Closed-form bounds for a ring of 10 sites in the Hubbard model

The 10 sites have one orbital each, and the 10 bonds are 1–2–…–10 and 1–10. The Hamiltonian is H = −t Σ hᵢⱼ + U Σ nᵢ↑nᵢ↓, where hᵢⱼ = Σσ (c†ᵢσ cⱼσ + h.c.) hops along a bond. Here t = 1 and U = 4, so energies are in units of t.

We bracket E₀, the lowest energy of this finite lattice model with 10 electrons, from the bond graph and its spectrum. Working figures are rounded, while bounds come from interval arithmetic.

Bounds are rounded outwards (lower ones down, upper ones up), and working figures to the nearest. Gaps and percentages come from the printed bounds, and a percentage after “at least” is rounded down.

The graph is bipartite, with the five sites 1, 3, 5, 7 and 9 on one sublattice and five on the other, so by Lieb's theorem the ground state has spin 0. Its adjacency matrix A has no zero eigenvalues, and the eigenvalues are ±x, where y = x² solves y⁵ − 10y⁴ + 35y³ − 50y² + 25y − 4 = 0. So x = 2, 1.6180 (twice) and 0.6180 (twice). Dropping the repulsion gives E₀ ≥ −2Σx ≥ −12.945.

Langer and Mattis's bound splits H − 10 by spin, into two copies of Tσ + Σsᵢ(nᵢσ − ½), where Tσ is one spin's hopping and sᵢ = 2nᵢ,−σ − 1 = ±1 is conserved. With s the diagonal matrix of those signs, each is at least −½tr√(A² + 1 − (As + sA)). Changing sign on one sublattice reverses only the last term, so by concavity it can be dropped:
E₀ ≥ 10 − tr√(A² + 1) ≈ 10 − 2(2.2361 + 2×1.9021 + 2×1.1756) = −6.7830, and the certified bound is E₀ ≥ −6.783.

Counting closed walks avoids the eigenvalues. From tr A² = 20, Jensen's inequality gives E₀ ≥ 10 − 10√(2 + 1) ≥ −7.321. The graph has 10 bonds, 10 two-bond paths and 10 three-bond paths, so tr A⁴ = 2×10 + 4×10 = 60 and tr A⁶ = 2×10 + 12×10 + 6×10 = 200. The Gauss rule with these moments of y = x² has nodes at the roots of y² − 4y + 2, 0.586 and 3.414, with weights 5.000 and 5.000. It can only overestimate √(y + 1), whose fourth derivative is negative, so E₀ ≥ −6.802, which recovers 96% of the 0.538 that Jensen lost.

For upper bounds, let the two spins fill the negative levels of −A with opposite staggered potentials ±Δ. At Δ = 1.5, with ω = √(x² + Δ²), each eigenvalue ±x contributes −x²/ω to the hopping energy and Δ/ω to the total staggered moment.

x | eigenvalues | ω | x²/ω | Δ/ω
2.0000 | 2 | 2.5000 | 1.6000 | 0.6000
1.6180 | 4 | 2.2063 | 1.1866 | 0.6799
0.6180 | 4 | 1.6223 | 0.2354 | 0.9246

The hopping energy is −8.8880, and the moment per site is m = 0.76180. Each site's double occupancy is (1 − mᵢ²)/4, and uneven moments only lower the total, so this spin-density wave's repulsion is at most 10(1 − m²) ≈ 4.1966, and E₀ ≤ −4.691.

The free determinant Φ can also be mixed with Σ(nᵢ↑ − ½)(nᵢ↓ − ½)Φ. Φ's bond orders pᵢⱼ = (sign A)ᵢⱼ are 0.647 (1–2) up to symmetry. Before rounding, they have Σp⁴ = 1.800 over all pairs and Σp³ = 2.711 over bonds. By Wick's theorem the new state has norm² v = (10 + 2×1.800)/16 = 0.850, and lies (12.944 + 2×2.711)/(4v) = 5.402 above Φ. This two-state mixture has about −2.944 + 2.701 − √(2.701² + 16v), and gives E₀ ≤ −4.814.

A product of singlets puts the two-electron ground state on 1–10, 2–3, 4–5, 6–7 and 8–9 (2 − √8 = −0.8284 each). The other five bonds average to zero, so E₀ ≤ −4.142.

With the two-state mixture, −6.783 ≤ E₀ ≤ −4.814, a gap of 41% of that state's binding energy from separate sites. A Lanczos vector over 63,504 determinants reaches −5.834, so at least 51% of that gap is on the upper side. Redoing the closed-form constructions at other U, with Δ retuned (to 0, the free determinant, for U ≤ 2), gives:

U | E₀ ≥ | ≤ spin-density wave | ≤ two-state mixture | ≤ product of singlets | gap to the best of these
0.5 | −11.772 | −11.694 | −11.733 | −8.827 | 0.33%
1 | −10.747 | −10.444 | −10.597 | −7.807 | 1.4%
2 | −9.078 | −7.944 | −8.513 | −6.180 | 6.6%
8 | −4.321 | −2.460 | 1.903 | −2.360 | 76%
16 | −2.394 | −1.245 | 14.761 | −1.231 | 92%